Forces and potentials from energy bounds for ¹A₁, ³A₁ and ³B₂ in BeH₂⁴⁺ (equilateral triangle, R = 1.25 bohr)

Two electrons move in the continuum around fixed nuclei: Be, H(1) and H(2) form an equilateral triangle of side R, where R = 1.25. In atomic units Ĥ = h₁ + h₂ + 1/r₁₂, with h = −∇²/2 − 4/r_Be − 1/r_H(1) − 1/r_H(2). Energies omit the nuclear repulsion, 1/1.25 + 2·4/1.25 = 7.2. The point group is C2v, with Be at (0, 0, 0.36), H(1) at (0, 0.63, −0.72) and H(2) at (0, −0.63, −0.72). In each of the sectors ¹A₁ (totally symmetric), ³A₁ and ³B₂ (transforming like y), the levels are E₀ ≤ E₁ ≤ …, with each multiplet counted once. What does an enclosure of E₀ prove about the exact state?

Bounds are rounded outwards (lower ones and ρ down, upper ones up), and the factor 2λ + 2c − s is rounded up. Relative widths come from the printed numbers.

Certified lower bounds on the levels of h include −9.613 (1a₁), −4.279 (2a₁), −3.605 (1b₂), −3.026 (3a₁), −2.197 (2b₂), −2.132 (4a₁) and −1.713 (3b₂). Their sums bound the levels of Ĥ, as the repulsion is positive. Bazley's projection, 1/r₁₂ ≥ (Q r₁₂ Q)⁻¹ with Q spanned by the pairs of 24 orbitals, restores part of it:

sector | some low configurations without repulsion | Bazley's E₀ ≥ | Bazley's E₁ ≥
¹A₁ | (1a₁)² −19.226, 1a₁ 2a₁ −13.892, 1a₁ 3a₁ −12.639 | −17.098 | −12.907
³A₁ | 1a₁ 2a₁ −13.892, 1a₁ 3a₁ −12.639, 1a₁ 4a₁ −11.745 | −13.031 | −11.835
³B₂ | 1a₁ 1b₂ −13.218, 1a₁ 2b₂ −11.810, 1a₁ 3b₂ −11.326 | −12.338 | −11.168

A normalized ψ of K correlated Gaussians has λ = ⟨Ĥ⟩ and r = (Ĥ − λ)ψ. Even with half its kinetic energy, h is certified to stay above −18.6. So with T the electrons' kinetic energy and any s > 0, Ĥ + c ≥ (T + s)/2 for c = 37.2 + s/2. Given ρ ≤ E₁ and μ ≥ ⟨r|(Ĥ + c)⁻¹|r⟩, the weighted Temple inequality bounds λ − E₀ by ε = μ(ρ + c)/(ρ − λ). Where Bazley's bound on E₀ is closer, ε is the distance to that. The part χ of ψ orthogonal to the exact state lies above ρ and has ⟨χ|Ĥ − E₀|χ⟩ ≤ ε, so ‖χ‖² ≤ b = ε/(ρ − λ) and ⟨χ|T|χ⟩ ≤ τ = 2ε + (2λ + 2c − s)b. By hydrogen's inequality ⟨χ|1/r|χ⟩ ≤ ‖χ‖‖∇χ‖, its 1/r₁₂ is at most √(bτ), and its Σ1/r over both electrons twice that. For an operator A ≥ 0, √⟨A⟩ obeys the triangle inequality, so the exact mean lies between the two values (√⟨ψ|A|ψ⟩ ± √⟨χ|A|χ⟩)², once the larger is divided by 1 − b. Each step is rounded outwards, with μ covering the rounding of λ, and each ± has one more unit in its last digit for the rounding of the root before it.

¹A₁ has ρ = −12.907, s = 10 and c = 42.2. Some smaller bases give:

K | λ | μ | ε | b | τ | √(T in ψ) ± √τ | exact T
16 | −16.8886 | 0.00447 | 0.0329 | 0.00827 | 0.402 | 3.683 ± 0.636 | [9.2, 18.9]
32 | −16.89041 | 0.000428 | 0.00315 | 0.000791 | 0.0385 | 3.683 ± 0.198 | [12.1, 15.1]
64 | −16.890567 | 3.03×10⁻⁵ | 0.000223 | 5.60×10⁻⁵ | 0.00273 | 3.6833 ± 0.0524 | [13.18, 13.96]

At K = 128 (19 s), λ = −16.8905775 and μ = 2.34×10⁻⁶. Rounding up, ε = 0.0000173, b = 0.0000173/3.9835775 = 4.35×10⁻⁶, τ = 2·0.0000173 + 40.62·4.35×10⁻⁶ = 0.000212 and √(bτ) = 3.04×10⁻⁵.

A | mean in ψ | its root ± √(bound in χ) | exact mean | relative width
T | 13.56649 | 3.6833 ± 0.0147 | [13.45, 13.68] | 1.7%
1/r₁₂ | 2.176957 | 1.47545 ± 0.00553 | [2.160, 2.194] | 1.6%
Σ1/r_Be | 7.338973 | 2.70905 ± 0.00781 | [7.296, 7.382] | 1.2%
Σ1/r_H(1) | 1.639067 | 1.28026 ± 0.00781 | [1.619, 1.660] | 2.5%

³A₁ has ρ = −11.835, s = 10 and c = 42.2. Some smaller bases give:

K | λ | μ | ε | b | τ | √(T in ψ) ± √τ | exact T
32 | −13.0170 | 0.00205 | 0.0140 | 0.0119 | 0.604 | 3.194 ± 0.779 | [5, 16]
64 | −13.01781 | 0.000187 | 0.00481 | 0.00407 | 0.207 | 3.194 ± 0.456 | [7.4, 13.4]
128 | −13.017885 | 2.14×10⁻⁵ | 0.000550 | 0.000465 | 0.0236 | 3.194 ± 0.155 | [9.2, 11.3]

At K = 256 (78 s), λ = −13.0178924 and μ = 3.81×10⁻⁶. Rounding up, ε = 0.0000979, b = 0.0000979/1.1828924 = 8.28×10⁻⁵, τ = 2·0.0000979 + 48.37·8.28×10⁻⁵ = 0.00421 and √(bτ) = 0.000591.

A | mean in ψ | its root ± √(bound in χ) | exact mean | relative width
T | 10.19969 | 3.1937 ± 0.0650 | [9.78, 10.63] | 8.3%
1/r₁₂ | 0.83679 | 0.9148 ± 0.0245 | [0.792, 0.883] | 11%
Σ1/r_Be | 4.97402 | 2.2303 ± 0.0345 | [4.82, 5.13] | 6.2%
Σ1/r_H(1) | 2.07914 | 1.4419 ± 0.0345 | [1.98, 2.18] | 9.6%

³B₂ has ρ = −11.168, s = 10 and c = 42.2. Some smaller bases give:

K | λ | μ | ε | b | τ | √(T in ψ) ± √τ | exact T
32 | −12.3225 | 0.00158 | 0.0155 | 0.0135 | 0.703 | 3.136 ± 0.840 | [5, 17]
64 | −12.32312 | 0.000197 | 0.00530 | 0.00459 | 0.239 | 3.136 ± 0.490 | [7.0, 13.3]
128 | −12.323200 | 2.91×10⁻⁵ | 0.000782 | 0.000677 | 0.0353 | 3.136 ± 0.189 | [8.6, 11.1]

At K = 256 (69 s), λ = −12.323210 and μ = 6.05×10⁻⁶. Rounding up, ε = 0.000163, b = 0.000163/1.155210 = 0.000142, τ = 2·0.000163 + 49.76·0.000142 = 0.00740 and √(bτ) = 0.00103.

A | mean in ψ | its root ± √(bound in χ) | exact mean | relative width
T | 9.83572 | 3.1362 ± 0.0862 | [9.3, 10.4] | 11%
1/r₁₂ | 0.84287 | 0.9181 ± 0.0322 | [0.78, 0.91] | 15%
Σ1/r_Be | 4.87050 | 2.2069 ± 0.0455 | [4.67, 5.08] | 8.4%
Σ1/r_H(1) | 1.75991 | 1.3266 ± 0.0455 | [1.64, 1.89] | 14%

The total energy E is E₀ ∈ [λ − ε, λ] plus the centres' own 7.2. The virial theorem gives the force on a uniform stretch, −R dE/dR = E + ⟨T⟩:

state | E | E + ⟨T⟩ | dE/dR | the frame tends to
¹A₁ | [−9.6906, −9.6905] | [3.7594, 3.9895] | [−3.20, −3.00] | expand
³A₁ | [−5.8180, −5.8178] | [3.9620, 4.8122] | [−3.85, −3.16] | expand
³B₂ | [−5.1234, −5.1232] | [4.1766, 5.2768] | [−4.23, −3.34] | expand

The exact means are ordered (with overlapping ones in braces) as follows.
T: {³B₂, ³A₁} < ¹A₁
1/r₁₂: {³B₂, ³A₁} < ¹A₁
Σ1/r_Be: {³B₂, ³A₁} < ¹A₁
Σ1/r_H(1): {¹A₁, ³B₂} < ³A₁